Ranking eight arrangements of LiHe₂⁵⁺ at R = 1 bohr

Two electrons (three for doublets and quartets) move in the continuum around fixed charges Z = 3, 2 and 2. In atomic units Ĥ is the sum of h = −∇²/2 − ΣZ/r for each electron and the Coulomb energies among the electrons and among the centres. With R = 1, the shapes are:
(a) He(1) and He(2) are each a distance R from Li, at an angle of 30° (C2v, in the yz plane)
(b) He(1) and He(2) are each a distance R from Li, at an angle of 45° (C2v, in the yz plane)
(c) He(1) and He(2) are each a distance R from Li, at an angle of 90° (C2v, in the yz plane)
(d) Li and He(2) are each a distance R from He(1), at an angle of 90° (Cs)
(e) He(1) and He(2) are each a distance R from Li, at an angle of 120° (C2v, in the yz plane)
(f) Li and He(2) are each a distance R from He(1), at an angle of 120° (Cs)
(g) He(1) and He(2) are each a distance R from Li, at an angle of 150° (C2v, in the yz plane)
(h) Li, He(1) and He(2) form an equilateral triangle of side R (C2v, in the yz plane)
How are their lowest singlets, triplets, doublets and quartets ordered?

Bounds are rounded outwards (lower ones down, upper ones up). Widths come from the printed bounds.

Each shape's own Coulomb energy, and certified bounds on its lowest one-electron levels, are:

shape | centres' energy | lower bounds on the levels of h
(a) | 4/0.5176 + 2·6/1 ≈ 19.73 | 1a₁ −9.446, 2a₁ −7.298, 1b₂ −4.920
(b) | 4/0.7654 + 2·6/1 ≈ 17.226 | 1a₁ −9.088, 2a₁ −6.752, 1b₂ −5.222
(c) | 2·6/1 + 4/1.4142 ≈ 14.828 | 1a₁ −8.719, 1b₂ −5.658, 2a₁ −5.573
(d) | 4/1 + 6/1 + 6/1.414 ≈ 14.243 | 1a′ −8.270, 2a′ −6.308, 3a′ −4.971
(e) | 2·6/1 + 4/1.732 ≈ 14.309 | 1a₁ −8.625, 1b₂ −5.728, 2a₁ −5.111
(f) | 4/1 + 6/1 + 6/1.732 ≈ 13.464 | 1a′ −7.997, 2a′ −6.263, 3a′ −4.635
(g) | 2·6/1 + 4/1.9319 ≈ 14.071 | 1a₁ −8.577, 1b₂ −5.755, 2a₁ −4.819
(h) | 4/1 + 2·6/1 = 16 | 1a₁ −8.902, 2a₁ −6.275, 1b₂ −5.446

The electrons' repulsion is positive, so filling those levels gives a lower bound, called bare. Bazley's bound restores part of the repulsion, by the Cauchy–Schwarz inequality 1/r₁₂ ≥ (Q r₁₂ Q)⁻¹ on a set Q of orbital pairs. Correlated Gaussians give the upper bound. If that lies below Bazley's bound ρ on the next level of the same symmetry (or a later one, if several are treated together), their residual, weighted by the inverse kinetic energy, gives a third lower bound (Temple and Lehmann). The lowest singlet has no node and so is totally symmetric, while for other spins the lower bounds are taken over every symmetry and Gaussians are tried in the likeliest. The leading configurations' weights are uncertified. Energies below include the centres' own, unrounded. Each enclosure's width is divided by the difference between the table's highest and lowest upper bounds, and braces group overlapping enclosures.

singlet | lowest found | bare | Bazley | best enclosure | width
(a) | ¹A₁ (1a₁)² 98% | 0.835 | 2.254 | [2.3300184, 2.3300510] | 0.00088%
(b) | ¹A₁ (1a₁)² 97% | −0.950 | 0.483 | [0.5573573, 0.5573879] | 0.00082%
(c) | ¹A₁ (1a₁)² 97% | −2.610 | −1.068 | [−0.9619445, −0.9619245] | 0.00054%
(d) | ¹A′ (1a′)² 95% | −2.298 | −0.905 | [−0.826455, −0.826250] | 0.0055%
(e) | ¹A₁ (1a₁)² 97% | −2.941 | −1.367 | [−1.2594071, −1.2593897] | 0.00047%
(f) | ¹A′ (1a′)² 94% | −2.530 | −1.160 | [−1.069183, −1.068963] | 0.0059%
(g) | ¹A₁ (1a₁)² 97% | −3.084 | −1.496 | [−1.38877342, −1.38876374] | 0.00026%
(h) | ¹A₁ (1a₁)² 97% | −1.804 | −0.328 | [−0.2427395, −0.2427110] | 0.00077%

So (g) < (e) < (f) < (c) < (d) < (h) < (b) < (a), with (g) the lowest of these by at least 0.12935664. Of 28 comparisons with the upper bounds, the bare bounds settle 11, Bazley's 28 and the best 28. Without the centres' energy the order is (a) < (b) < (h) < (c) < (e) < (g) < (d) < (f).

triplet | lowest found | bare | Bazley | best enclosure | width
(a) | ³A₁ 1a₁ 2a₁ over 99% | 2.983 | 3.943 | [3.9611788, 3.9612025] | 0.00060%
(b) | ³A₁ 1a₁ 2a₁ over 99% | 1.386 | 2.334 | [2.3526297, 2.3526611] | 0.00080%
(c) | ³B₂ 1a₁ 1b₂ over 99% | 0.451 | 1.338 | [1.3583834, 1.3584229] | 0.0010%
(d) | ³A′ 1a′ 2a′ 99% | −0.336 | 0.503 | [0.522675, 0.523000] | 0.0083%
(e) | ³B₂ 1a₁ 1b₂ over 99% | −0.044 | 0.834 | [0.8515593, 0.8515816] | 0.00057%
(f) | ³A′ 1a′ 2a′ 99% | −0.796 | −0.007 | [0.025497, 0.025713] | 0.0055%
(g) | ³B₂ 1a₁ 1b₂ over 99% | −0.262 | 0.610 | [0.6317998, 0.6318207] | 0.00053%
(h) | ³A₁ 1a₁ 2a₁ over 99% | 0.823 | 1.756 | [1.7751797, 1.7752236] | 0.0011%

So (f) < (d) < (g) < (e) < (c) < (h) < (b) < (a), with (f) the lowest of these by at least 0.496962. Of 28 comparisons with the upper bounds, the bare bounds settle 16, Bazley's 28 and the best 28. Without the centres' energy the order is (a) < (b) < (h) < (d) < (c) < (e) < (g) < (f).

doublet | lowest found | bare | Bazley | best enclosure | width
(c) | ²B₂ | −8.268 | −4.888 | [−4.7685, −4.7410] | 3.6%
(e) | ²B₂ | −8.669 | −5.275 | [−5.1571, −5.1354] | 2.8%
(h) | ²A₁ | −8.079 | −4.523 | [−4.3979, −4.3626] | 4.6%

No doublet was sought for (a), (b), (d), (f) or (g). For the others (e) < (c) < (h), with (e) the lowest of these by at least 0.3669. Of 3 comparisons with the upper bounds, the bare bounds settle 0, Bazley's 3 and the best 3. Without the centres' energy the order is (h) < (c) < (e).

quartet | lowest found | bare | Bazley | best enclosure | width
(c) | ⁴B₂ | −5.122 | −2.592 | [−2.5663, −2.5451] | 2.7%
(e) | ⁴B₂ | −5.155 | −2.733 | [−2.7192, −2.6927] | 3.4%
(h) | ⁴B₂ | −4.623 | −1.952 | [−1.9238, −1.9039] | 2.5%

No quartet was sought for (a), (b), (d), (f) or (g). For the others (e) < (c) < (h), with (e) the lowest of these by at least 0.1264. Of 3 comparisons with the upper bounds, the bare bounds settle 0, Bazley's 3 and the best 3. Without the centres' energy the order is (h) < (c) < (e).